O(6) quantum rotors on the hyperkagome lattice

Each site of the infinite hyperkagome lattice (corner-sharing triangles in three dimensions) has a unit vector n with 6 components, whose squared angular momentum L² has levels l(l + 4). A site has 4 neighbours.
H = ½ Σ L_i² − Σ_⟨ij⟩ n_i·n_j.
Bound the ground-state energy per site, e.

Bounds are rounded outwards (lower ones down, upper ones up). Gaps come from the printed bounds.

Write the coupling as −2n·γn, where the matrix γ has 1/4 on bonds. Then −1 ≤ γ ≤ 1, and dropping L² gives e ≥ −2. Next give each bond the share |γ_ij| of its ends' kinetic energy. Its ground state is rotation invariant, and there it is |γ_ij| times the pendulum L² − 4 cos θ, with cos θ = n_i·n_j, which is tridiagonal on the zonal harmonics C_l, since cos θ C_l = ((l + 4)C_(l+1) + l C_(l−1))/(2l + 4). Its off-diagonal entries are negative, so putting any positive numbers in place of the C_l bounds it by the least ratio of a row's value to its C_l. Successive ratios C_l/C_(l−1) = 0.128, 0.0812, 0.0642, 1, 1, … give at least −0.5124. The shares add up to ½ per site, so e ≥ −0.257.

Completing a square gives L_i² ≥ div F_i − F_i² for any tangent field F_i. For a matrix B = b(γ), let F_i be the part of (Bn)_i tangent to the sphere, and s = n_i·(Bn)_i. Then L_i² ≥ 5(B_ii − s) + s² − (Bn)_i², and s² − 5s ≥ −25/4. What is left of H is a quadratic form in unit vectors, which its extreme eigenvalue bounds, so
e ≥ (5/2) tr b − 25/8 − ½ max(b² + 4γ),
with the trace taken per site and the maximum over −1 ≤ γ ≤ 1. Closed walks give tr γ² = 4/4² = 1/4, tr γ³ = 4/4³ = 1/16, tr γ⁴ = 28/4⁴, tr γ⁵ = 60/4⁵ and tr γ⁶ = 260/4⁶, while tr γ = 0.
b = 2.703 − 0.74γ has tr b = 2.703 and b² + 4γ = 7.306209 − 0.00044γ + 0.5476γ² ≤ 7.8543, so e ≥ −0.295.
b = 2.634 − 0.778γ − 0.138γ² has tr b = 2.5995 and b² + 4γ = 6.937956 − 0.098504γ − 0.1217γ² + 0.214728γ³ + 0.019044γ⁴ ≤ 6.9517, so e ≥ −0.103.
b = 2.619 − 0.766γ − 0.126γ² − 0.036γ³ has tr b = 2.58525 and b² + 4γ = 6.859161 − 0.012308γ − 0.073232γ² + 0.004464γ³ + 0.071028γ⁴ + 0.009072γ⁵ + 0.001296γ⁶ ≤ 6.8597, so e ≥ −0.092.
The spherical model's b = √(6.79 − 4γ) has tr b ≥ 2.5735 by Gauss quadrature, so e ≥ −0.087.

From above, independent rotors with |ψ|² = exp(κ cos θ) have ⟨cos θ⟩ = m(κ) = I₃(κ)/I₂(κ) and energy (5/8)κm − 2m². No κ that was tried goes below 0. Let h = 4γn. The Jastrow state |ψ|² = exp(½β Σ n·h) has, by parts, the energy ((5/8)β − ½)⟨n·h⟩. Take β = 0.38. Given the neighbours, n·h has the mean |h|m(β|h|). As m(x)/x falls, |h| ≤ 4, and ⟨h²⟩ ≥ 4 by Griffiths' inequality, ⟨n·h⟩ ≥ m(1.52) ≥ 0.2420, and e ≤ −0.063. Let |ψ|² be the distribution of the directions of Gaussian vectors, each component with covariance R = (4 + 4.5 − 4γ)^(−1/2). Their correlation ρ ≥ 0.0672 across bonds gives ⟨n_i·n_j⟩ = (75π/256)ρ ₂F₁(½, ½; 4; ρ²) ≥ 0.0618. The kinetic energy is ⅛ of the Fisher information under rotations, which forgetting the lengths can't raise. So it is at most (15/4)(R_ii (R⁻¹)_ii − 1) ≤ 0.0640, and e ≤ 0.0640 − 2 × 0.0618 ≤ −0.059.

The table collects the lower bounds, by the degree of b. Gaps to −0.063 are relative to the best trial state's |e|, 0.063.
method | e ≥ | gap | seconds
single bonds | −0.257 | 308% | –
degree 1 | −0.295 | 368% | 0.004
degree 2 | −0.103 | 63% | 0.007
degree 3 | −0.092 | 46% | 0.007
degree 5 | −0.087 | 38% | 0.01
degree 8 | −0.087 | 38% | 0.02
square root | −0.087 | 38% | 0.08
So −0.087 ≤ e ≤ −0.063. Second-order perturbation theory gives −(2 × 1)/30 ≈ −0.067, which isn't excluded. Spin waves give −2 + 5/2 × 1.909 ≈ 2.77, above a trial state.

With the coupling scaled, and the better lower bound's gap relative to the size of the upper bound:
factor | e ≥ (bonds) | e ≥ (square root) | e ≤ | state | gap
1/8 | −0.004180 | −0.001263 | −0.001040 | Jastrow | 21%
1/4 | −0.01666 | −0.00511 | −0.00415 | Jastrow | 23%
1/2 | −0.0659 | −0.0208 | −0.0164 | Jastrow | 27%
2 | −0.919 | −0.364 | −0.251 | Gaussian | 45%
4 | −2.91 | −1.59 | −1.09 | Gaussian | 46%
16 | −19.88 | −16.04 | −14.85 | product | 8.0%